Three lower bounds compared for a quadratic-plus-quartic potential on the line

(a) A particle on the line has H = −d²/dx² + V with V = x⁴/20 − x²/4 (ħ²/2m = 1). E₀ is its lowest energy. Bound E₀ by a solvable potential, by a factorization and by Temple's inequality.
(b) As in (a), with V = 2x⁴ − x²/4.

Bounds are rounded outwards (lower ones down, upper ones up), and energy variances are rounded up. Gaps, percentages and ratios of misses come from the rounded numbers as printed.

(a) The ground state has no node, so work among even states. By symmetry all formulas are written for x > 0.

The harmonic potential V₀ = x²/16 has levels eₙ = (1/4)(4n + 1). Since
  V − V₀ + 1/2 = x⁴/20 − 5x²/16 + 1/2 = (1/20)(x² − 25/8)² + 3/256 ≥ 0
min–max gives E₀ ≥ 1/4 − 1/2 = −1/4.

For real W(x), integrating ‖ψ′ + Wψ‖² by parts gives H = A†A + U, with A = d/dx + W and U = V + W′ − W² (W(0) = 0 leaves no boundary term). As A†A ≥ 0, E₀ ≥ inf U, and a number lies under U if the difference can be written with no negative term. With W = ax², U = (1/20 − a²)x⁴ − x²/4 + 2ax, and inf U is largest near a = 0.178. For W = x²/6,
  W′ = x/3 and W² = x⁴/36
  U = x⁴/45 − x²/4 + x/3
  U = x(x − 2)²(x/45 + 119/1440) + (1/160)x(x − 2/3)² ≥ 0
so E₀ ≥ 0.

Let E₁ be the next level in this sector. The harmonic potential V₀ = x²/4 has levels eₙ = (1/2)(4n + 1). Since
  V − V₀ + 5/4 = x⁴/20 − x²/2 + 5/4 = (1/20)(x² − 5)² ≥ 0
min–max gives E₁ ≥ 5/2 − 5/4 = 5/4. If E₁ ≥ ρ, then (H − E₀)(H − ρ) ≥ 0, so a state of mean energy η < ρ and variance σ² gives Temple's bounds η − σ²/(ρ − η) ≤ E₀ ≤ η.

For ψ = (1 + x²/3)φ with φ = e^(−3x²/8), Hψ = (x⁶/60 − 53x⁴/240 + 7x²/16 + 1/12)φ. Averaging over the normalized φ², ⟨xⁿ⁺²⟩/⟨xⁿ⟩ = 2(n + 1)/3, so ⟨x²⟩ = 2/3, ⟨x⁴⟩ = 4/3, ⟨x⁶⟩ = 40/9, ⟨x⁸⟩ = 560/27, ⟨x¹⁰⟩ = 1120/9 and ⟨x¹²⟩ = 24640/27. Then
  ‖ψ‖² = ⟨x⁴/9 + 2x²/3 + 1⟩ = 4/27 + 4/9 + 1 = 43/27
  (ψ, Hψ) = ⟨x⁸/180 − 41x⁶/720 − 3x⁴/40 + 67x²/144 + 1/12⟩ = 28/243 − 41/162 − 1/10 + 67/216 + 1/12 = 1513/9720
  ‖Hψ‖² = ⟨x¹²/3600 − 53x¹⁰/7200 + 3649x⁸/57600 − 1097x⁶/5760 + 1781x⁴/11520 + 7x²/96 + 1/144⟩ = 308/1215 − 371/405 + 25543/19440 − 1097/1296 + 1781/8640 + 7/144 + 1/144 = 1727/25920
so η = (1513/9720)/(43/27) = 1513/15480 and σ² = (1727/25920)/(43/27) − (1513/15480)² < 0.0323. Thus E₀ ≥ 1513/15480 − 0.0323/(5/4 − 1513/15480) > 0.0697.

So 0.0697 ≤ E₀ ≤ 0.0978, a gap of 7.1% of the zero-point energy (0.398). Numerically (uncertified) E₀ ≈ 0.08501. On the same scale the lower bounds −0.2500, 0.0000 and 0.0697 miss it by 84%, 21% and 3.8%, and the upper by 3.2%. Here Temple's inequality comes 0.08501/0.01531 ≈ 5.6 times closer than the factorization.

(b) The harmonic potential V₀ = x² has levels eₙ = 4n + 1. Since
  V − V₀ + 1/5 = 2x⁴ − 5x²/4 + 1/5 = 2(x² − 5/16)² + 3/640 ≥ 0
min–max gives E₀ ≥ 1 − 1/5 = 4/5.

With W = bx² + ax, U = (2 − b²)x⁴ − 2abx³ − (a² + 1/4)x² + 2bx + a, and inf U is largest near a = 1.11 and b = 0.526. For W = x²/2 + 9x/8,
  W′ = x + 9/8 and W² = x⁴/4 + 9x³/8 + 81x²/64
  U = 7x⁴/4 − 9x³/8 − 97x²/64 + x + 9/8
  U − 219/200 = 7x⁴/4 − 9x³/8 − 97x²/64 + x + 3/100 = (x − 4/5)²(7x²/4 + 67x/40 + 141/3200) + (1/3200)(x − 12/5)² ≥ 0
so E₀ ≥ 219/200 = 1.095.

The harmonic potential V₀ = 4x² has levels eₙ = 2(4n + 1). Since
  V − V₀ + 7/3 = 2x⁴ − 17x²/4 + 7/3 = 2(x² − 17/16)² + 29/384 ≥ 0
min–max gives E₁ ≥ 10 − 7/3 = 23/3.

For ψ = φ = e^(−x²), (H − 2)ψ = (2x⁴ − 17x²/4)φ. Averaging over the normalized φ², ⟨xⁿ⁺²⟩/⟨xⁿ⟩ = (n + 1)/4, so ⟨x²⟩ = 1/4, ⟨x⁴⟩ = 3/16, ⟨x⁶⟩ = 15/64 and ⟨x⁸⟩ = 105/256. Then
  (ψ, (H − 2)ψ) = ⟨2x⁴ − 17x²/4⟩ = 3/8 − 17/16 = −11/16
  ‖(H − 2)ψ‖² = ⟨4x⁸ − 17x⁶ + 289x⁴/16⟩ = 105/64 − 255/64 + 867/256 = 267/256
so η = 2 − 11/16 = 21/16 and σ² = 267/256 − (11/16)² = 73/128. Thus E₀ ≥ 21/16 − (73/128)/(23/3 − 21/16) = 5967/4880 > 1.222.

So 1.222 ≤ E₀ ≤ 1.313, a gap of 7.2% of the zero-point energy (1.27). Numerically (uncertified) E₀ ≈ 1.2630. On the same scale the lower bounds 0.800, 1.095 and 1.222 miss it by 36%, 13% and 3.2%, and the upper by 3.9%. Here Temple's inequality comes 0.168/0.041 ≈ 4.1 times closer than the factorization.